The hyperfine ground state of a quantum dot with 128 nuclei

A spin 1/2, S₁, has H = Σ A S₁·I (model values, MHz) with 4 × ¹¹⁵In (I = 9/2, A = 30), 12 × ⁷⁵As (I = 3/2, A = 15), 12 × ⁷⁵As (I = 3/2, A = 2) and 100 × ¹¹⁵In (I = 9/2, A = 1). Bound the lowest energy E₀.

Bounds are rounded outwards (lower ones down, upper ones up), term by term in the sums for δ. Errors come from the printed bounds.

E₀ is at least the sum of the minima of H's parts, and for spins a ≤ b a dot product lies between −a(b+1) and ab. Nucleus by nucleus, E₀ ≥ −4×30×(1/2)×(9/2 + 1) − 12×15×(1/2)×(3/2 + 1) − 12×2×(1/2)×(3/2 + 1) − 100×1×(1/2)×(9/2 + 1) = −860.

Call the groups' total spins S₂ to S₅. A star of bonds has no sign problem, so by Perron–Frobenius the ground state has each at its largest size, K = 4×9/2 = 18 for S₂, 12×3/2 = 18 for S₃, 12×3/2 = 18 for S₄ and 100×9/2 = 450 for S₅. Lieb–Mattis gives its total spin, S = |18 + 18 + 18 + 450 − 1/2| = 1007/2. The collinear state gives E₀ ≤ −(1/2)×(30×18 + 15×18 + 2×18 + 1×450) = −648, and group by group E₀ ≥ −30×(1/2)×(18 + 1) − 15×(1/2)×(18 + 1) − 2×(1/2)×(18 + 1) − 1×(1/2)×(450 + 1) = −672.

Slice the couplings into nested layers, each with one coupling to a sum of spins S(…):
  15 S₁·S₂ ≥ −15×(1/2)×(18 + 1) = −142.5
  13 S₁·S(2,3) ≥ −13×(1/2)×(36 + 1) = −240.5
  S₁·S(2,3,4) ≥ −1×(1/2)×(54 + 1) = −27.5
  S₁·S(2,3,4,5) ≥ −1×(1/2)×(504 + 1) = −252.5
So E₀ ≥ −663.

For spin 1/2 and A > 0 the ground state has every group up and the central spin down, mixed with single flip-flops. Its energy is −ΣAK/2 − δ, where the secular equation reads δ = Σ A²K/(2ΣAK + 2δ − A). Here 2ΣAK = 2592 and A²K = 30²×18 = 16200, 15²×18 = 4050, 2²×18 = 72, 1²×450 = 450. The right side falls with δ, so upper and lower bounds alternate, starting from half the largest A:
  δ ≤ 15 gives δ ≥ 16200/2592 + 4050/2607 + 72/2620 + 450/2621 ≥ 6.25 + 1.553 + 0.027 + 0.171 = 8.001
  δ ≥ 8.001 gives δ ≤ 16200/2578.002 + 4050/2593.002 + 72/2606.002 + 450/2607.002 ≤ 6.284 + 1.562 + 0.028 + 0.173 = 8.047
So E₀ ≥ −(2592/4 + 8.047) = −656.047, and E₀ ≤ −656.001.

From above, couple spins of sizes a and b to c (a ⊗ b → c), step by step. In a coupled state Sᵢ acts as gᵢS(X) (projection theorem), with g = 1 at first. Joining X to Y adds the energy G times the product S(X)·S(Y), where G = Σ A gᵢgⱼ over the bonds between them:
  Align S(2,3) to 36: g = 1/2.
  Align S(4,5) to 468: g = 1/26 for spin 18 and 25/26 for spin 450.
  S₁ with S(2,3), 1/2 ⊗ 36 → 71/2: product (1295.75 − 0.75 − 1332)/2 = −18.5, G = 30×(1/2) + 15×(1/2) = 22.5, energy −416.25; g scales by (0.75 − 18.5)/1295.75 = −1/73 and 74/73.
  S(1,2,3) with S(4,5), 71/2 ⊗ 468 → 1007/2: product (254015.75 − 1295.75 − 219492)/2 = 16614, G = 2×(−1/73)×(1/26) + 1×(−1/73)×(25/26) = −27/1898, energy −17253/73.
So E₀ ≤ −416.25 − 17253/73 < −652.59, with S = 1007/2.

Diagonalizing 5 states certifies −656.0458 ≤ E₀ ≤ −656.0457 MHz. Measured from the upper end, and relative to the 8.0457 that it gains below the collinear state, the errors are 2535% for nuclei, 198% for groups, 86% for layers, 0.016% for δ's lower bound on E₀ and 43% for the coupled state. At total Sᶻ = 1007/2, ⟨Sᶻ⟩ ≈ −0.494 for S₁, 17.995 for S₂, 17.999 for S₃, 18.000 for S₄ and 450.000 for S₅.